Rydberg blockade on a king's graph with vacancies (13 atoms), at detuning Δ = 3

13 atoms sit on a square grid of spacing 1 (dots are empty):
  .  1  2  3
  4  .  5  6
  7  8  9 10
 11 12  . 13
A radius of 1.6 blockades 27 pairs. No such pair may be doubly excited. In units of half the Rabi frequency, H = −Σ σˣᵢ − Δk on the allowed configurations, where k counts excited atoms and Δ = 3. Bound the lowest energy E₀.

Bounds, including those on Hψ/ψ, ⟨k⟩ and the cliques' levels, are rounded outwards (lower ones down, upper ones up). Widths come from the printed bounds.

Keeping the blockade only inside the cliques {1,4}, {2,3,5,6}, {7,8,11,12}, {9,10,13} enlarges the space, which can only lower the energy. Each clique is then a superatom whose drive grows as √size, with lowest level −(3 + √(9 + 4×4))/2 = −4, −(3 + √(9 + 4×3))/2 > −3.792 and −(3 + √(9 + 4×2))/2 > −3.562, so E₀ ≥ −2×4 − 3.792 − 3.562 = −15.354.

Off-diagonal elements are ≤ 0, so E₀ ≥ min Hψ/ψ for any ψ > 0 (Barta). The N(k) configurations with k excitations leave at most F(k) atoms free to be excited. Take ψ = 1ᵏ. Then Hψ/ψ (last column) is lowest for an excited set that leaves the most free:
k | N | such a set | its free atoms | F | −k − 3k − F ≥
0 | 1 | {} | {1…13} | 13 | −13
1 | 13 | {13} | {1…8,11,12} | 10 | −14
2 | 51 | {1,3} | {7…13} | 7 | −15
3 | 70 | {1,3,10} | {7,8,11,12} | 4 | −16
4 | 28 | {1,3,7,9} | {} | 0 | −16
So this ψ gives E₀ ≥ −16.00. From above, ψ = 1.8ᵏ weights the rows by N×3.24ᵏ ≈ 1, 42.1, 535, 2381, 3086. The unrounded weights give ⟨k⟩ ≥ 3.407, so E₀ ≤ −(3 + 2/1.8)⟨k⟩ ≤ −14.00.

Now let ψ be any function of k. Barta gives E₀ ≥ −15.8 if every ratio r(k) = ψ(k+1)/ψ(k) has F(k)r(k) ≤ 15.8 − 3k − k/r(k−1). Rounding each down:
  r(0) = 15.8/13 → 1.215
  r(1) = (15.8 − 3 − 1/1.215)/10 → 1.197
  r(2) = (15.8 − 6 − 2/1.197)/7 → 1.161
  r(3) = (15.8 − 9 − 3/1.161)/4 → 1.054
and finally 15.8 − 12 − 4/1.054 ≈ 0.0049 ≥ 0. This is a tridiagonal eigenproblem with squared off-diagonals (k+1)F(k) = 13, 20, 21, 16. Rayleigh's upper bound replaces F(k) by its mean (k+1)N(k+1)/N(k), giving 13, 2²×51/13 ≈ 15.7, 3²×70/51 ≈ 12.4, 4²×28/70 ≈ 6.40.

Or each excited atom brings its own factor:
atoms | neighbours | factor | true occupation ≈
13 | 13: {9,10} | 1.41 | 0.60
1 | 1: {2,4,5} | 1.76 | 0.48
3 | 3: {2,5,6} | 1.15 | 0.56
4 | 4: {1,7,8} | 1.75 | 0.38
11 | 11: {7,8,12} | 1.04 | 0.40
2 | 2: {1,3,5,6} | 1.07 | 0.09
7 | 7: {4,8,11,12} | 0.97 | 0.10
10 | 10: {5,6,9,13} | 1.15 | 0.19
12 | 12: {7,8,9,11} | 1.04 | 0.26
6 | 6: {2,3,5,9,10} | 0.97 | 0.16
8 | 8: {4,5,7,9,11,12} | 0.97 | 0.07
9 | 9: {5,6,8,10,12,13} | 1.15 | 0.06
5 | 5: {1,2,3,6,8,9,10} | 0.91 | 0.04
Of the 163 configurations, none is worse than the first of these three:
  {4,11} excited, {2,3,5,6,9,10,13} free: −6 − 1/1.75 − 1/1.04 − 1.07 − 3×1.15 − 0.91 − 0.97 − 1.41 ≥ −15.343
  {4,12,13} excited, {2,3,5,6} free: −9 − 1/1.75 − 1/1.04 − 1/1.41 − 1.07 − 1.15 − 0.91 − 0.97 ≥ −15.343
  {4,11,13} excited, {2,3,5,6} free: −9 − 1/1.75 − 1/1.04 − 1/1.41 − 1.07 − 1.15 − 0.91 − 0.97 ≥ −15.343
So E₀ ≥ −15.343, against −16.00 with one factor.

Barta's and Rayleigh's bounds, each optimized separately, with parameters counted after symmetry and widths relative to the 2.5145 that driving provably gains below −12:
  ψ(k), from the two tridiagonal eigenvalues (4 parameters): [−15.7974, −14.0403], 70%
  a factor per excited atom (13 parameters): [−15.3385, −14.4084], 37%
  × a function of k (16 parameters): [−15.2838, −14.4115], 35%
  × a factor per free atom (26 parameters, 0.1 s): [−14.6705, −14.5062], 6.5%
  × pair factors at distance 2 in the blockade graph (49 parameters, 0.1 s): [−14.6321, −14.5084], 4.9%
  eigenvector (all 163 configurations): [−14.5146, −14.5145]

Eigenvectors also give E₀ ≥ −13.6743 at Δ = 2.75 and −15.3711 at 3.25. By concavity in Δ, the ground state's ⟨k⟩ lies between 4(14.5145 − 13.6743) = 3.3608 and 4(15.3711 − 14.5145) = 3.4264. So a measurement finds one of the 28 maximum independent sets with probability ≥ ⟨k⟩ − 3 ≥ 0.3608 (numerically 0.52).